Density-matrix bounds for ethynylphosphaethyne (HCCCP) as P–C1–C2 bends, (4e, 4o)

The model geometry is linear, with these bond lengths in Å: C1–P 1.56; C1–C2 1.37; C2–C3 1.22; C3–H 1.07. From there the angle P–C1–C2 is set to θ = 90°, 105°, 120°, 135°, 150°, 165° and 180°, the two arms turning rigidly. At each point H is the Coulomb Hamiltonian of 4 electrons in the 4 natural orbitals of a ¹A′ CASSCF/cc-pVDZ solution, with 15 inner orbitals (14 a′, 1 a″) kept full. This finite model is defined by its integrals in double precision, and its lower bounds say nothing about the continuum.

Orbitals at 165° (Cs labels; main atomic weights):
1 (a″): π(C–C); C2 2p 44%, C3 2p 29%
2 (a″): π(C1–P); P 3p 44%, C1 2p 29%
3 (a″): π*(C1–P); P 3p 42%, C1 2p 28%, C3 2p 23%
4 (a″): π*(C–C); C2 2p 43%, C3 2p 28%

E(θ) is H's lowest singlet eigenvalue, in millihartree (mEh) from −454.808 hartree. The correlation energy will mean its depth below the restricted Hartree–Fock solution of H that is reached from Φ, the closed-shell determinant of these orbitals with most weight in that state. How do the lower bounds hold up along this path, and do MP2 or coupled cluster fall below them?

Energy bounds are rounded outwards (lower ones down, upper ones up), and MP2, CCSD and CCSD(T) energies towards E. The bounds' gaps, and the percentages that follow, come from the printed numbers, and are rounded up where marked ≤.

⟨H⟩ is linear in the one- and two-electron density matrices (the moments), so its minimum under conditions that every state obeys is a lower bound, here certified in interval arithmetic. The minimizing moments are called the optimum. With annihilators a, occupations n = a†a and their total N, ⟨B†B⟩ ≥ 0 for any linear combination B of monomials aa (D), a†a† (Q) or a†a (G). For aaa (T1) or a†aa (T2), the three-electron terms cancel in ⟨B†B + BB†⟩ ≥ 0. The moments are spin-invariant, and obey the sum rules ⟨X(N − 4)⟩ = ⟨XS_z⟩ = 0 for X = 1 or a†a.

Full CI gives the trial state Ψ (¹A′), which is numerically exact, so the gaps below are the lower bounds' own slack.
θ | natural occupations | weight of Φ | correlation energy | E ≤
90° | 1.95 1.90 0.10 0.04 | 0.93 | 45.1 | 50.920
105° | 1.95 1.90 0.11 0.05 | 0.93 | 46.0 | 28.550
120° | 1.95 1.90 0.11 0.05 | 0.92 | 48.2 | 0.397
135° | 1.95 1.89 0.11 0.05 | 0.92 | 49.7 | −23.657
150° | 1.94 1.89 0.11 0.05 | 0.92 | 50.4 | −40.815
165° | 1.94 1.89 0.11 0.05 | 0.92 | 50.7 | −51.017
180° | 1.94 1.89 0.11 0.05 | 0.92 | 50.7 | −54.419

Lower bounds, with each gap as a share of the correlation energy:
θ | DQ | DQG | DQG+T1 | DQG+T1+T2
90° | 25.5 (56%) | 49.303 (3.6%) | 50.890 (0.067%) | 50.919 (≤ 0.0023%)
105° | 1.4 (59%) | 26.786 (3.8%) | 28.518 (0.070%) | 28.549 (≤ 0.0022%)
120° | −28.0 (59%) | −1.418 (3.8%) | 0.362 (0.073%) | 0.396 (≤ 0.0021%)
135° | −52.9 (59%) | −25.464 (3.6%) | −23.694 (0.074%) | −23.658 (≤ 0.0021%)
150° | −70.7 (59%) | −42.614 (3.6%) | −40.852 (0.073%) | −40.816 (≤ 0.0020%)
165° | −81.3 (60%) | −52.814 (3.5%) | −51.054 (0.073%) | −51.018 (≤ 0.0020%)
180° | −84.8 (60%) | −56.216 (3.5%) | −54.457 (0.075%) | −54.420 (≤ 0.0020%)
mean seconds | 0.03 | 0.05 | 0.07 | 0.2

Next is the DQG optimum, uncertified. An eigenvalue is the least value of a condition's mean square over B with coefficients of norm 1 (– if above −10⁻⁵).
θ | DQG gap | largest difference from Ψ's occupations | T1 eigenvalue | T2 eigenvalue | gap closed by T1
90° | 1.617 | 0.0048 | −0.0057 | −0.0098 | 98%
105° | 1.764 | 0.0050 | −0.0059 | −0.0098 | 98%
120° | 1.815 | 0.0049 | −0.0062 | −0.010 | 98%
135° | 1.807 | 0.0049 | −0.0063 | −0.011 | 98%
150° | 1.799 | 0.0050 | −0.0064 | −0.011 | 98%
165° | 1.797 | 0.0051 | −0.0064 | −0.011 | 98%
180° | 1.797 | 0.0051 | −0.0065 | −0.011 | 98%

At 90°, Ψ has the leading weights |2200⟩ 0.928, |2020⟩ 0.032, |1111⟩ 0.025 (digits are occupations of that point's natural orbitals, in order). The DQG optimum violates T1, for example on orbitals 1 [π(C–P, C–C)], 2 [π(C1–P, C2–C3)] and 3 [π*(C1–P, C2–C3)]. Take B₁ = a₃↑a₂↓a₁↑ and B₂ = a₃↓a₂↑a₁↑ (braces are anticommutators).
rounded mean of | Ψ | DQG
{B₁†, B₁} = n₁↑n₂↓n₃↑ + (1−n₁↑)(1−n₂↓)(1−n₃↑) = 1 − n₁↑ − n₂↓ − n₃↑ + n₁↑n₂↓ + n₁↑n₃↑ + n₂↓n₃↑ | 0.0077 | 0.0018
{B₂†, B₂} = n₁↑n₂↑n₃↓ + (1−n₁↑)(1−n₂↑)(1−n₃↓) | 0.0017 | 0.0006
{B₁†, B₂} = [n₁↑ + (1−n₁↑)]a†₂↓a†₃↑a₃↓a₂↑ = a†₂↓a†₃↑a₃↓a₂↑ | 0.0035 | 0.0051
In the last column the cross term's size exceeds the Cauchy–Schwarz limit √(0.0018×0.0006) = 0.0010. For B = B₁ − B₂, ⟨B†B + BB†⟩ = 0.0018 + 0.0006 − 2×0.0051 = −0.0078, against 0.0024 in Ψ. Alone, this 2×2 block gives E ≥ 49.608, closing 19% of the gap.

At 120°, where the DQG gap is largest in mEh, Ψ has the leading weights |2200⟩ 0.922, |2020⟩ 0.035, |1111⟩ 0.024. The DQG optimum violates T1, for example on orbitals 1 [π(C–C)], 2 [π(C1–P)] and 3 [π*(C1–P)]. Take B₁ = a₃↑a₂↓a₁↑ and B₂ = a₃↓a₂↑a₁↑.
rounded mean of | Ψ | DQG
{B₁†, B₁} = n₁↑n₂↓n₃↑ + (1−n₁↑)(1−n₂↓)(1−n₃↑) = 1 − n₁↑ − n₂↓ − n₃↑ + n₁↑n₂↓ + n₁↑n₃↑ + n₂↓n₃↑ | 0.0071 | 0.0018
{B₂†, B₂} = n₁↑n₂↑n₃↓ + (1−n₁↑)(1−n₂↑)(1−n₃↓) | 0.0019 | 0.0009
{B₁†, B₂} = [n₁↑ + (1−n₁↑)]a†₂↓a†₃↑a₃↓a₂↑ = a†₂↓a†₃↑a₃↓a₂↑ | 0.0035 | 0.0049
In the last column the cross term's size exceeds the Cauchy–Schwarz limit √(0.0018×0.0009) = 0.0013. For B = B₁ − B₂, ⟨B†B + BB†⟩ = 0.0018 + 0.0009 − 2×0.0049 = −0.0071, against 0.0020 in Ψ. Alone, this 2×2 block gives E ≥ −1.082, closing 19% of the gap.

At 165°, Ψ has the leading weights |2200⟩ 0.919, |2020⟩ 0.037, |1111⟩ 0.023. The DQG optimum violates T1, for example on orbitals 1 [π(C–C)], 2 [π(C1–P)] and 3 [π*(C1–P)]. Take B₁ = a₃↑a₂↓a₁↑ and B₂ = a₃↓a₂↑a₁↑.
rounded mean of | Ψ | DQG
{B₁†, B₁} = n₁↑n₂↓n₃↑ + (1−n₁↑)(1−n₂↓)(1−n₃↑) = 1 − n₁↑ − n₂↓ − n₃↑ + n₁↑n₂↓ + n₁↑n₃↑ + n₂↓n₃↑ | 0.0068 | 0.0015
{B₂†, B₂} = n₁↑n₂↑n₃↓ + (1−n₁↑)(1−n₂↑)(1−n₃↓) | 0.0020 | 0.0008
{B₁†, B₂} = [n₁↑ + (1−n₁↑)]a†₂↓a†₃↑a₃↓a₂↑ = a†₂↓a†₃↑a₃↓a₂↑ | 0.0035 | 0.0048
In the last column the cross term's size exceeds the Cauchy–Schwarz limit √(0.0015×0.0008) = 0.0011. For B = B₁ − B₂, ⟨B†B + BB†⟩ = 0.0015 + 0.0008 − 2×0.0048 = −0.0073, against 0.0018 in Ψ. Alone, this 2×2 block gives E ≥ −52.464, closing 19% of the gap.

MP2, CCSD (iterated from the CISD amplitudes) and CCSD(T) are floating-point values for the same H, on the restricted Hartree–Fock solution that Φ relaxes to. A value below a lower bound is marked with the first rung that shows it. A ? means that the printed bounds do not decide. Unmarked values lie above E.
θ | HOMO–LUMO gap (hartree) | MP2 | CCSD | CCSD(T)
90° | 0.43 | 71.7 | 50.947 | 50.903 < DQG+T1+T2
105° | 0.43 | 49.6 | 28.593 | 28.538 < DQG+T1+T2
120° | 0.43 | 22.5 | 0.449 | 0.389 < DQG+T1+T2
135° | 0.43 | −0.9 | −23.600 | −23.661 < DQG+T1+T2
150° | 0.43 | −17.8 | −40.754 | −40.816 ?
165° | 0.43 | −27.9 | −50.954 | −51.017 ?
180° | 0.43 | −31.3 | −54.356 | −54.419 ?
CCSD(T) is below this H's exact energy at 90°, 105°, 120° and 135°, at 90° by at least 50.919 − 50.903 = 0.016 mEh (0.035% of the correlation energy).

One point's lower bound and another's upper bound enclose E(90°) − E(180°), which the trial energies put at 105.339.
conditions | at least | at most | width over that
DQG | 49.303 − (−54.419) = 103.722 | 50.920 − (−56.216) = 107.136 | 3.2%
DQG+T1 | 50.890 − (−54.419) = 105.309 | 50.920 − (−54.457) = 105.377 | 0.065%
DQG+T1+T2 | 50.919 − (−54.419) = 105.338 | 50.920 − (−54.420) = 105.34 | 0.0019%
DQG proves that 180° is the lowest of these points in this orbital space, whereas DQ cannot rule out 150° or 165°.